Testing six moments of two qubits

X, Y, Z are Pauli matrices. Does any state have these means?
  (a) ⟨X₁⟩ = −0.6, ⟨Z₁⟩ = 0.1, ⟨Z₂⟩ = −0.8, ⟨X₁X₂⟩ = 0.1, ⟨Y₁Y₂⟩ = 0.8, ⟨Z₁Z₂⟩ = −0.3
  (b) ⟨X₁⟩ = 0.6, ⟨Z₁⟩ = −0.1, ⟨Z₂⟩ = 0.6, ⟨X₁X₂⟩ = 0, ⟨Y₁Y₂⟩ = −0.9, ⟨Z₁Z₂⟩ = 0
  (c) ⟨X₁⟩ = −0.2, ⟨Z₁⟩ = 0.6, ⟨Z₂⟩ = −0.2, ⟨X₁X₂⟩ = 0, ⟨Y₁Y₂⟩ = 0.8, ⟨Z₁Z₂⟩ = 0
  (d) ⟨X₁⟩ = 0.6, ⟨Z₁⟩ = 0, ⟨Z₂⟩ = 0.6, ⟨X₁X₂⟩ = 0.2, ⟨Y₁Y₂⟩ = −0.8, ⟨Z₁Z₂⟩ = 0

(a) For A = x₁ + x₂·X₁X₂ + x₃·iX₁Y₂ + x₄·iZ₁Y₂ + x₅·Y₁Y₂ with real x, every state has ⟨A†A⟩ = xᵀMx ≥ 0. Here Mᵢⱼ is the real part of ⟨Oᵢ†Oⱼ⟩, for the operators O in A:
  M₁₁ = 1; M₁₂ = ⟨X₁X₂⟩; M₁₃ = 0; M₁₄ = 0; M₁₅ = ⟨Y₁Y₂⟩
  M₂₂ = 1; M₂₃ = −⟨Z₂⟩; M₂₄ = 0; M₂₅ = −⟨Z₁Z₂⟩
  M₃₃ = 1; M₃₄ = 0; M₃₅ = ⟨Z₁⟩
  M₄₄ = 1; M₄₅ = −⟨X₁⟩
  M₅₅ = 1
With the given numbers, M = [[1, 0.1, 0, 0, 0.8], [0.1, 1, 0.8, 0, 0.3], [0, 0.8, 1, 0, 0.1], [0, 0, 0, 1, 0.6], [0.8, 0.3, 0.1, 0.6, 1]]. No principal 2 × 2 minor is negative. Completing squares,
  10xᵀMx = (2/5)(5x₄ + 3x₅)² + (1/10)(10x₁ + x₂ + 8x₅)² + (1/10)(8x₂ + 10x₃ + x₅)² + (7/50)(5x₂ + 2x₅)² − (33/50)x₅².

The squared forms are independent, so a negative coefficient makes xᵀMx negative for some x, and no state has these means. For example, A = 2 + X₁X₂ − iX₁Y₂ + 2iZ₁Y₂ − 3Y₁Y₂ demands 19 + 4⟨X₁X₂⟩ − 12⟨Y₁Y₂⟩ + 2⟨Z₂⟩ + 6⟨Z₁Z₂⟩ + 6⟨Z₁⟩ + 12⟨X₁⟩ ≥ 0, but 19 + 4·0.1 − 12·0.8 + 2·(−0.8) + 6·(−0.3) + 6·0.1 + 12·(−0.6) = −0.2.

(b) With the given numbers, M = [[1, 0, 0, 0, −0.9], [0, 1, −0.6, 0, 0], [0, −0.6, 1, 0, −0.1], [0, 0, 0, 1, −0.6], [−0.9, 0, −0.1, −0.6, 1]]. Completing squares,
  10xᵀMx = (2/5)(5x₂ − 3x₃)² + (2/5)(5x₄ − 3x₅)² + (1/10)(10x₁ − 9x₅)² + (1/160)(32x₃ − 5x₅)² − (297/160)x₅².

No state has these means: A = 2 + iZ₁Y₂ + 2Y₁Y₂ demands 9 + 8⟨Y₁Y₂⟩ − 4⟨X₁⟩ ≥ 0, but 9 + 8·(−0.9) − 4·0.6 = −0.6.

(c) With the given numbers, M = [[1, 0, 0, 0, 0.8], [0, 1, 0.2, 0, 0], [0, 0.2, 1, 0, 0.6], [0, 0, 0, 1, 0.2], [0.8, 0, 0.6, 0.2, 1]]. Completing squares,
  5xᵀMx = (1/5)(5x₁ + 4x₅)² + (1/5)(5x₂ + x₃)² + (1/5)(5x₄ + x₅)² + (3/40)(8x₃ + 5x₅)² − (11/40)x₅².

No state has these means: A = 3 + 2iX₁Y₂ + iZ₁Y₂ − 4Y₁Y₂ demands 30 − 24⟨Y₁Y₂⟩ − 16⟨Z₁⟩ + 8⟨X₁⟩ ≥ 0, but 30 − 24·0.8 − 16·0.6 + 8·(−0.2) = −0.4.

(d) With the given numbers, M = [[1, 0.2, 0, 0, −0.8], [0.2, 1, −0.6, 0, 0], [0, −0.6, 1, 0, 0], [0, 0, 0, 1, −0.6], [−0.8, 0, 0, −0.6, 1]]. Completing squares,
  5xᵀMx = (1/5)(−3x₂ + 5x₃)² + (1/5)(5x₄ − 3x₅)² + (1/5)(−5x₁ + 4x₅)² + (1/80)(5x₁ + 16x₂)² − (5/16)x₁².

No state has these means: A = 3 − X₁X₂ − iX₁Y₂ + 2iZ₁Y₂ + 4Y₁Y₂ demands 31 − 6⟨X₁X₂⟩ + 24⟨Y₁Y₂⟩ − 2⟨Z₂⟩ + 8⟨Z₁Z₂⟩ − 8⟨Z₁⟩ − 16⟨X₁⟩ ≥ 0, but 31 − 6·0.2 + 24·(−0.8) − 2·0.6 − 16·0.6 = −0.2.